CO₃²⁹⁺ as an irregular cluster: a lower bound from the local energy of a combination of Slater functions

An electron moves around these fixed nuclei, with positions (x, y, z) in bohr:
  1: charge 6 at (0.02, −0.14, 0.02)
  2: charge 8 at (0.02, 0.05, 0.05)
  3: charge 8 at (0.16, 0.01, −0.04)
  4: charge 8 at (−0.2, 0, −0.03)
E is the ground-state energy. In atomic units, without the constant repulsion between the nuclei, H = −∇²/2 + V, where V is the sum over the nuclei of −(charge)/(distance from the nucleus). Write Δ for ∇².
A variational calculation with many Gaussians gives E ≈ −146.9 (computed). The task is to prove a lower bound without a basis set.

Terms that are alike share a coefficient, and are written as sums:
  Σ is over all the nuclei
  Σ_C is over nucleus 3
  Σ_K is over the pair (2, 3), 0.17 apart
  Σ_L is over the pair (1, 2), 0.19 apart
  Σ_M is over the pair (1, 3), 0.21 apart
  Σ_N is over the pair (1, 4), 0.27 apart
  Σ_O is over the pair (2, 4), 0.24 apart
  Σ_T is over the triple (1, 2, 3)
Inside a sum, a, b and d are the electron's distances from the first, second and third nucleus. So |∇a| = 1 and Δa = 2/a, and c = ∇a·∇b is the cosine of the angle between the directions to the two nuclei. Also r² = x² + y² + z².

For a positive function P, which may have cusps but no kink across a surface, the local energy of φ = P is
  W = Hφ/φ = V − ΔP/(2P).
For any state ψ, integration by parts gives ⟨ψ|H − W|ψ⟩ = ∫|∇ψ − ψ∇φ/φ|²/2 ≥ 0, so E ≥ inf W (Barta's inequality). If P is a linear combination of fixed functions, W ≥ a given bound is one linear constraint on the coefficients for each point, so the best bound comes from linear programs, and needs no integrals. Only a few constraints are active. Adding a multiple of f to P changes W at the rate ((V − W)f − Δf/2)/P. The sum of these rates, weighted by the active constraints' Lagrange multipliers, is the rate at which the best bound starts to change, so it gives the coefficient's sign. The exception is an f that outgrows P far away, as a negative coefficient would then make P negative. Limits are for ε → 0⁺. Where W diverges, the constraint is that its leading coefficient is not negative, and the rates are those of that coefficient. The rates use the printed coefficients. Multipliers and optimized values are only computed. The multipliers add up to 1, apart from those where W diverges, and negligible ones are left out. “Proved” means that P > 0 and W ≥ the bound were verified for all configurations by interval arithmetic on boxes, with 1/r as a coordinate far away, and with each pole bounded through its coefficient. Proved bounds are rounded down, and the gaps and their percentages come from the bounds and E as printed.

Far away, W tends to −k²/2 if P falls off as exp(−kr), so the bound can only approach E if k ≤ √(−2E) ≈ 17.1. Start with equal orbitals on all the nuclei, P = Σ(exp(−14a)). At a nucleus, W has a pole with coefficient 14/P minus the charge. For one nucleus of each kind:
  nucleus 1: P ≈ 1.142, coefficient 6.259
  nucleus 2: P ≈ 1.194, coefficient 3.725
  nucleus 3: P ≈ 1.148, coefficient 4.195
  nucleus 4: P ≈ 1.066, coefficient 5.133
No pole is negative, and E ≥ −204 is proved, which leaves a gap of 57 to the computed E. W is lowest at (0.06, −0.02, 0), 0.095 from nucleus 2, which is constraint (1).

Each new term comes from a scan of simple ones, with exponents and constants sized from the variational calculation. Every candidate in turn is added, with all the coefficients roughly optimized, and is set aside if that fails or makes them very large. One of the rest is picked by how close its bound comes to the computed E, with a penalty for a long formula. The other candidates shown are sampled afterwards, favouring those that gain, but leaving out any that beat it or nearly tie. Pairs of the candidates shown are tried too, though some may be skipped. A pair is kept only if it looks clearly better than those tried that include the term picked and have no tiny coefficient. The search also tries dropping a term that it added earlier. These tries are reported only when they are adopted.

Round 1. About 180 candidates are tried for a term βf, including these:
  f = Σ_O((a − b)² exp(−7a − 7b)), Δf = Σ_O((4(a − b)/a − 14(a − b)²/a − 4(a − b)/b − 14(a − b)²/b + 4(1 − c) + 98(1 + c)(a − b)²) exp(−7a − 7b)).
  f = y² exp(−20√(0.02 + r²)), Δf = (2 + 400r²y²/(0.02 + r²) + 20r²y²/((0.02 + r²)√(0.02 + r²)) − 140y²/√(0.02 + r²)) exp(−20√(0.02 + r²)).
  f = Σ_K(exp(−14a − 7b)), Δf = Σ_K((−28/a − 14/b + 245 + 196c) exp(−14a − 7b)).
  f = exp(−20√(0.05 + r²)), Δf = (400r²/(0.05 + r²) + 20r²/((0.05 + r²)√(0.05 + r²)) − 60/√(0.05 + r²)) exp(−20√(0.05 + r²)).
  f = exp(−14√(0.02 + r²)), Δf = (196r²/(0.02 + r²) + 14r²/((0.02 + r²)√(0.02 + r²)) − 42/√(0.02 + r²)) exp(−14√(0.02 + r²)).
With all the coefficients optimized again:
  f | rate at (1) | best β | bound
  Σ_O((a − b)² exp(−7a − 7b)) | 0.14 | 6.8 | −203
  y² exp(−20√(0.02 + r²)) | −0.058 | −120 | −198
  Σ_K(exp(−14a − 7b)) | 17 | 0.55 | −198
  exp(−20√(0.05 + r²)) | 1.2 | 55 | −184
  exp(−14√(0.02 + r²)) | 14 | 4.5 | −186
Keep exp(−20√(0.05 + r²)), so that P = Σ(exp(−14a)) + β exp(−20√(0.05 + r²)).
With β = 50, E ≥ −184 is proved, which leaves a gap of 37.

Round 2. About 180 candidates are tried for a term γf, including these:
  f = y exp(−20√(0.02 + r²)), Δf = (400r²y/(0.02 + r²) + 20r²y/((0.02 + r²)√(0.02 + r²)) − 100y/√(0.02 + r²)) exp(−20√(0.02 + r²)).
  f = Σ_K((a² − b²) exp(−20a)), Δf = Σ_K((−120a + 40b²/a + 400a² − 400b² + 80bc) exp(−20a)).
  f = Σ_T(exp(−4.7a − 4.7b − 4.7d)).
  f = y exp(−20√(0.05 + r²)), Δf = (400r²y/(0.05 + r²) + 20r²y/((0.05 + r²)√(0.05 + r²)) − 100y/√(0.05 + r²)) exp(−20√(0.05 + r²)).
  f = Σ_L(exp(−14a)/(0.3 + b)), Δf = Σ_L((−28/(a(0.3 + b)) + 196/(0.3 + b) − 2/(b(0.3 + b)²) + 28c/(0.3 + b)² + 2/(0.3 + b)³) exp(−14a)).
  f = Σ_K((b − a) exp(−14b)), Δf = Σ_K((−2/a + 2/b − 56 + 28a/b − 196a + 196b + 28c) exp(−14b)).
  f = Σ_T((a + b + d) exp(−4.7a − 4.7b − 4.7d)).
With all the coefficients optimized again:
  f | best γ | bound
  y exp(−20√(0.02 + r²)) | 21 | −183
  Σ_K((a² − b²) exp(−20a)) | 4.7 | −182
  Σ_T(exp(−4.7a − 4.7b − 4.7d)) | 2.0 | −167
  y exp(−20√(0.05 + r²)) | no gain (meaning under about 1% of what is left to gain)
  Σ_L(exp(−14a)/(0.3 + b)) | −0.22 | −180
  Σ_K((b − a) exp(−14b)) | 1.8 | −173
  Σ_T((a + b + d) exp(−4.7a − 4.7b − 4.7d)) | no gain
Keep Σ_T(exp(−4.7a − 4.7b − 4.7d)), so that P = Σ(exp(−14a)) + β exp(−20√(0.05 + r²)) + γ Σ_T(exp(−4.7a − 4.7b − 4.7d)).
With γ = 2 and β = 30, E ≥ −168 is proved, which leaves a gap of 21.
At the optimum, the active constraints are:
  (1) (−0.117, −0.01, 0.007), 0.091 from nucleus 4: multiplier 0.5
  (2) (0.027, 0.029, 0.028), 0.031 from nucleus 2: multiplier 0.25
  (3) (0.1, 0.04, 0), 0.078 from nucleus 3: multiplier 0.25

Round 3. About 180 candidates are tried for a term δf, including these:
  f = Σ_M((a − b) exp(−14a)), Δf = Σ_M((2/a − 2/b − 56 + 28b/a + 196a − 196b + 28c) exp(−14a)).
  f = Σ_M(exp(−11.2a − 2.8b)), Δf = Σ_M((−22.4/a − 5.6/b + 7.84(17 + 8c)) exp(−11.2a − 2.8b)).
  f = Σ_N(b² exp(−14a)), Δf = Σ_N((6 − 28b²/a + 196b² − 56bc) exp(−14a)). It outgrows P far away, so δ ≥ 0.
  f = Σ_C(a² exp(−20a)), Δf = Σ_C((6 − 120a + 400a²) exp(−20a)).
  f = Σ_O(exp(−14a − 7b)), Δf = Σ_O((−28/a − 14/b + 245 + 196c) exp(−14a − 7b)).
With all the coefficients optimized again:
  f | rates at (1), (2), (3) | weighted sum | best δ | bound
  Σ_M((a − b) exp(−14a)) | 0.75, 0.52, 0.48 | 0.63 | 2.1 | −166.1
  Σ_M(exp(−11.2a − 2.8b)) | −3.4, −12, −3.5 | −5.6 | −0.95 | −162.7
  Σ_N(b² exp(−14a)) | −0.49, −0.85, −0.42 | −0.56 | no gain
  Σ_C(a² exp(−20a)) | −0.020, −0.10, 0.00034 | −0.035 | −48 | −166.3
  Σ_O(exp(−14a − 7b)) | 7.5, 11, −2.6 | 5.9 | 1.6 | −164.9
Keep Σ_M(exp(−11.2a − 2.8b)), so that P = Σ(exp(−14a)) + β exp(−20√(0.05 + r²)) + γ Σ_T(exp(−4.7a − 4.7b − 4.7d)) + δ Σ_M(exp(−11.2a − 2.8b)).
With δ = −0.95, γ = 2.3 and β = 40, E ≥ −162.9 is proved, which leaves a gap of 16.
At the optimum, the active constraints are:
  (1) (−0.123, −0.004, 0.007), 0.086 from nucleus 4: multiplier 0.58
  (2) (0.11, 0.04, 0), 0.071 from nucleus 3: multiplier 0.2
  (3) (0.08, −0.11, −0.01), 0.073 from nucleus 1: multiplier 0.13
  (4) (0.02, 0.04, 0.03), 0.022 from nucleus 2: multiplier 0.09

Round 4. So far k = 14. Try other values in P = Σ(exp(−ka)) + β exp(−20√(0.05 + r²)) + γ Σ_T(exp(−ka/3 − kb/3 − kd/3)) + δ Σ_M(exp(−0.8ka − 0.2kb)), with k/3 rounded up to two digits, optimizing the coefficients for each:
  k = 12: −170.9
  k = 13: −164.9
  k = 14: −162.7
  k = 16: −166.4
  k = 17: −174.5
So k stays at 14.

Round 5. About 180 candidates are tried for a term ηf, including these:
  f = Σ_C(a² exp(−20a)).
  f = Σ_N(exp(−10a − 10b)), Δf = Σ_N((−20/a − 20/b + 200 + 200c) exp(−10a − 10b)).
  f = Σ_L(exp(−7a − 7b)/(a + b)), Δf = Σ_L((−14/(a(a + b)) − 14/(b(a + b)) + 98(1 + c)/(a + b) − 2/(a(a + b)²) − 2/(b(a + b)²) + 28(1 + c)/(a + b)² + 4(1 + c)/(a + b)³) exp(−7a − 7b)).
  f = Σ_K((a² − b²) exp(−20a)).
  f = Σ_O((b² − a²) exp(−20b)), Δf = Σ_O((40a²/b − 120b − 400a² + 80ac + 400b²) exp(−20b)).
With all the coefficients optimized again:
  f | rates at (1), (2), (3), (4) | weighted sum | best η | bound
  Σ_C(a² exp(−20a)) | −0.022, −0.034, 0.033, −0.16 | −0.030 | −29 | −162.3
  Σ_N(exp(−10a − 10b)) | 7.3, −0.72, −0.90, −3.2 | 3.7 | 1.0 | −161.4
  Σ_L(exp(−7a − 7b)/(a + b)) | −22, −28, 18, 140 | −3.4 | no gain
  Σ_K((a² − b²) exp(−20a)) | 0.16, 0.63, 0.092, −2.1 | 0.042 | no gain
  Σ_O((b² − a²) exp(−20b)) | 2.1, −0.015, −0.0074, −0.076 | 1.2 | 6.0 | −158.4
Keep Σ_O((b² − a²) exp(−20b)), so that P = Σ(exp(−14a)) + β exp(−20√(0.05 + r²)) + γ Σ_T(exp(−4.7a − 4.7b − 4.7d)) + δ Σ_M(exp(−11.2a − 2.8b)) + η Σ_O((b² − a²) exp(−20b)).
With η = 5.9, δ = −1.06, γ = 3.3 and β = 29, E ≥ −158.6 is proved, which leaves a gap of 12.

In all, P = Σ(exp(−14a)) + 29 exp(−20√(0.05 + r²)) + 3.3 Σ_T(exp(−4.7a − 4.7b − 4.7d)) − 1.06 Σ_M(exp(−11.2a − 2.8b)) + 5.9 Σ_O((b² − a²) exp(−20b))
gives E ≥ −158.6. The gap is 8.0% of the binding energy, −E.